Glauber dynamics of a lattice gas on the Shastry–Sutherland lattice

Every site of the Shastry–Sutherland lattice (each site has 4 axial bonds and 1 diagonal bond) has a particle (●) or none (○). A configuration's weight has a factor 1/4 per axial bond with both ends occupied, 1/2 per diagonal bond with both ends occupied and 1/4 per particle. At rate 1 each site is redrawn given the rest. Bound the generator's least nonzero decay rate Δ, for all large periodic systems whose sides are multiples of 6 cells.

All bounds and ranges are rounded outwards (lower limits down, upper ones up). The percentage width comes from the printed bounds.

Dobrushin's bound. A one-site difference between two coupled copies heals at rate 1. It spreads to a neighbour no faster than its influence, the total variation by which it changes that neighbour's law. So Δ ≥ 1 − Σ influence. Throughout, outside neighbours are treated as independent, even if shared or adjacent, which only adds cases. A site's law, as one neighbour (the partner) changes, with one row for each value of its odds:
other neighbours | odds ●:○ without the partner | P(●) if the partner is ●, ○ | influence (decimals rounded up)
axial bond:
axial ●●●, diagonal ● | 1:512 | 1/2049, 1/513 | 0.0015
axial ●●●, diagonal ○ | 1:256 | 1/1025, 1/257 | 0.0030
axial ●●○, diagonal ● | 1:128 | 1/513, 1/129 | 128/22059
axial ●●○, diagonal ○ | 1:64 | 1/257, 1/65 | 192/16705
axial ●○○, diagonal ● | 1:32 | 1/129, 1/33 | 32/1419
axial ●○○, diagonal ○ | 1:16 | 1/65, 1/17 | 48/1105
axial ○○○, diagonal ● | 1:8 | 1/33, 1/9 | 8/99
axial ○○○, diagonal ○ | 1:4 | 1/17, 1/5 | 12/85
diagonal bond:
axial ●●●● | 1:1024 | 1/2049, 1/1025 | 0.00049
axial ●●●○ | 1:256 | 1/513, 1/257 | 0.0020
axial ●●○○ | 1:64 | 1/129, 1/65 | 64/8385
axial ●○○○ | 1:16 | 1/33, 1/17 | 16/561
axial ○○○○ | 1:4 | 1/9, 1/5 | 4/45
Here 1 − (4·12/85 + 1·4/45) gives Δ ≥ 53/153.

Pairs. Minus the generator is a sum H of projectors hₓ = 1 − (conditional average over site x), which commute unless adjacent, so H² ≥ H + Σ{h,h′} over bonds. Also {h,h′} ≥ −c(h + h′), with c the two sites' maximal correlation given the rest. The largest distinct values:
bond | their odds without each other | joint weights | c²
axial | 1:4, 1:4 | [[1,16], [16,64]] | 192²/(17·80·17·80) = 144/7225
diagonal | 1:4, 1:4 | [[1,8], [8,32]] | 32²/(9·40·9·40) = 16/2025
So the largest c on each bond equals the largest influence, and this gains nothing on Dobrushin.

The coefficient of h may depend on the other sites, which h leaves alone. An exact check shows {h,h′} + ah + a′h′ ≥ 0 with these a, listed by the site's odds without its partner, for partner ●, ○:
axial bond: 1:512 → −0.35, 0.04; 1:256 → 0.05, 0.01; 1:128 → 0.17, 0.01; 1:64 → 0.19, 0.02; 1:32 → 0.26, 0.03; 1:16 → 0.27, 0.04; 1:8 → 0.38, 0.08; 1:4 → 0.41, 0.13
diagonal bond: 1:1024 → 1.5, 0.37; 1:256 → 0.01, 0.01; 1:64 → 0.04, 0.01; 1:16 → 0.12, 0.03; 1:4 → 0.27, 0.07
Over its bonds, a site's a add up, for example, to −4·0.35 + 1.5 = 0.1 amid axial ●●●●, diagonal ●; 0.04 + 3·0.17 + 0.01 = 0.56 amid axial ●●●○, diagonal ●; 2·0.02 + 2·0.27 + 0.01 = 0.59 amid axial ●●○○, diagonal ○; 3·0.03 + 0.38 + 0.12 = 0.59 amid axial ●○○○, diagonal ●; 3·0.04 + 0.41 + 0.03 = 0.56 amid axial ●○○○, diagonal ○; 4·0.08 + 0.27 = 0.59 amid axial ○○○○, diagonal ●; 4·0.13 + 0.07 = 0.59 amid axial ○○○○, diagonal ○. The largest possible sum is 0.59, so Δ ≥ 0.41.

Clusters. A semidefinite program shares the products in H² among the bonds and the connected sets of k sites, so that each set's Σb{h,h′} + Σah is ≥ 0 for every boundary. Then Δ ≥ 1 − Σa, summed over the sets that contain a site.
k | shapes | boundary cases | Δ ≥ (each a constant) | Δ ≥ (each a depends on the neighbours) | unknowns in the latter | seconds
2 | 2 | 51 | 0.346 | 0.449 | 26 | 0.04
3 | 3 | 487 | 0.551 | 0.600 | 143 | 1
Without the positive products of non-neighbours, k = 3 gives 0.597.

Upper bound. Δ ≤ ⟨H²⟩/⟨H⟩ for any test function. Take Σεₓuₓ, with u = 1, 0 on ●, ○ and ε changing sign across axial bonds only. With dₓ = hₓuₓ, the ratio is 1 + 2Σ_bonds Re(ε*ε′)⟨dd′⟩/Σ_sites |ε|²⟨d²⟩. Each average lies between its extremes over all boundary conditions of a surrounding patch:
patch | ⟨d²⟩ | ⟨dd′⟩ axial | ⟨dd′⟩ diagonal | Δ ≤
9 sites (0.02 s) | 0.093 to 0.148 | 0.0091 to 0.019 | 0.0059 to 0.0128 | 0.841
14 sites (0.03 s) | 0.094 to 0.126 | 0.0092 to 0.016 | 0.0059 to 0.0107 | 0.793
20 sites (0.5 s) | 0.099 to 0.109 | 0.0094 to 0.0115 | 0.00622 to 0.00759 | 0.725
Per cell, the last is 1 + (−16·0.0094 + 4·0.00759)/(4·0.109). So 0.600 ≤ Δ ≤ 0.725, a width of 17% of the upper bound.